The one-dimensional soft-Coulomb model of He–H–H

Four electrons on a continuous line repel by w(r) = 1/√(r² + 1), in atomic units. Fixed nuclei of charges 2, 1 and 1 at x = −2.75, −0.25 and 2.75 attract each with v(x) = −2/√((x + 2.75)² + 1) − 1/√((x + 0.25)² + 1) − 1/√((x − 2.75)² + 1). E is the lowest singlet. Nuclear repulsion is not included.

Bounds, including those on v and orbital energies, are rounded outwards (lower ones down, upper ones up). Gaps come from the printed numbers.

Cutting the line at ±14 with Neumann conditions can only lower E, and v ≥ −0.310 outside. With one, two, three or four electrons out there, their repulsion dropped and the rest bounded as below, the energy is at least −4.543 − 0.310 = −4.853, −3.588 − 2 × 0.310 = −4.208, −2.116 − 3 × 0.310 = −3.046 or −4 × 0.310 = −1.240. So a lower bound for |x| < 14 holds on the whole line, up to −4.853.

At the nuclei, v(−2.75) = −2 − 1/√7.25 − 1/√31.25 = −2.550, v(−0.25) = −2/√7.25 − 1 − 1/√10 = −2.059 and v(2.75) = −2/√31.25 − 1/√10 − 1 = −1.674. Inside the cuts, orbitals 1 to 6 have energies of at least −2.116, −1.678, −1.367, −1.078, −0.793, −0.604. Dropping w gives E ≥ −2 × 2.116 − 2 × 1.678 = −7.588.

A preliminary trial state gives E ≤ −5.01. Bazley's inequality w ≥ P[P(w + c)⁻¹P]⁻¹P − c holds for any projection P and shift c > 0. If P keeps the orbital products with energy under the cutoff −5.01 + 6c, all others stay at or above −5.01, and a finite matrix gives the bound. Projected singly, the pairs in the orbitals (1,1,2,2), even or odd under exchange, would trade means for harmonic means:
pair | number | ⟨w⟩ | 1/⟨1/(w + 0.02)⟩ − 0.02
(1,1) even | 1 | 0.711 | 0.628
(1,2) odd | 3 | 0.492 − 0.097 ≈ 0.395 | 0.345
(1,2) even | 1 | 0.492 + 0.097 ≈ 0.589 | 0.463
(2,2) even | 1 | 0.558 | 0.420
First order is about −7.588 + 0.711 + 3 × 0.395 + 0.589 + 0.558 ≈ −4.545. The cutoff −4.89 keeps 169 singlets and gives −5.029. The best trial state's main configurations in the first eight orbitals have these uncertified weights.
orbitals | energy | in that matrix's lowest state | in the best trial state
(1,1,2,3) | −2 × 2.116 − 1.678 − 1.367 = −7.277 | 0.4220 | 0.4201
(1,1,2,2) | −2 × 2.116 − 2 × 1.678 = −7.588 | 0.3328 | 0.3299
(1,1,2,4) | −2 × 2.116 − 1.678 − 1.078 = −6.988 | 0.1288 | 0.1286
(1,2,2,3) | −2.116 − 2 × 1.678 − 1.367 = −6.839 | 0.0341 | 0.0325
(1,1,2,5) | −2 × 2.116 − 1.678 − 0.793 = −6.703 | 0.0152 | 0.0144
(1,2,3,4) | −2.116 − 1.678 − 1.367 − 1.078 = −6.239 | 0.0124 | 0.0132
(1,1,2,6) | −2 × 2.116 − 1.678 − 0.604 = −6.514 | 0.0095 | 0.0095
all others | – | 0.0452 | 0.0518

Rayleigh–Ritz with walls at ±14 gives upper bounds, and gaps are relative to w's effect, 2.57.
c | cutoff | Neumann states | lower | upper | gap | time
0.02 | −4.89 | 169 | −5.029 | −5.012 | 0.66% | 0.26 s
0.15 | −4.11 | 483 | −5.0210 | −5.0141 | 0.27% | 0.57 s
0.3 | −3.21 | 1262 | −5.0178 | −5.0148 | 0.12% | 2.0 s
So −5.0178 ≤ E ≤ −5.0148. Removing electrons in turn (the least spin is lowest, by Lieb–Mattis) leaves [He–H–H]⁺ in [−4.5410, −4.5391], costing 0.4738 to 0.4787, then [He–H–H]²⁺ in [−3.58705, −3.58704], costing 0.95205 to 0.95396, then [He–H–H]³⁺ in [−2.11555, −2.11554], costing 1.47149 to 1.47151.

Moving the three nuclei gives:
spacings | nuclear repulsion | that plus E
1.5, 2 | 2w(1.5) + w(2) + 2w(3.5) = 2.1061 | [−3.5429, −3.5368]
2, 2.5 | 2w(2) + w(2.5) + 2w(4.5) = 1.6997 | [−3.6024, −3.5970]
2.5, 3 | 2w(2.5) + w(3) + 2w(5.5) = 1.41678 | [−3.6011, −3.5980]
3, 3.5 | 2w(3) + w(3.5) + 2w(6.5) = 1.2113 | [−3.5912, −3.5843]
4, 4.5 | 2w(4) + w(4.5) + 2w(8.5) = 0.9357 | [−3.5788, −3.5715]
So along this path the total has a local minimum between (1.5, 2) and (3, 3.5).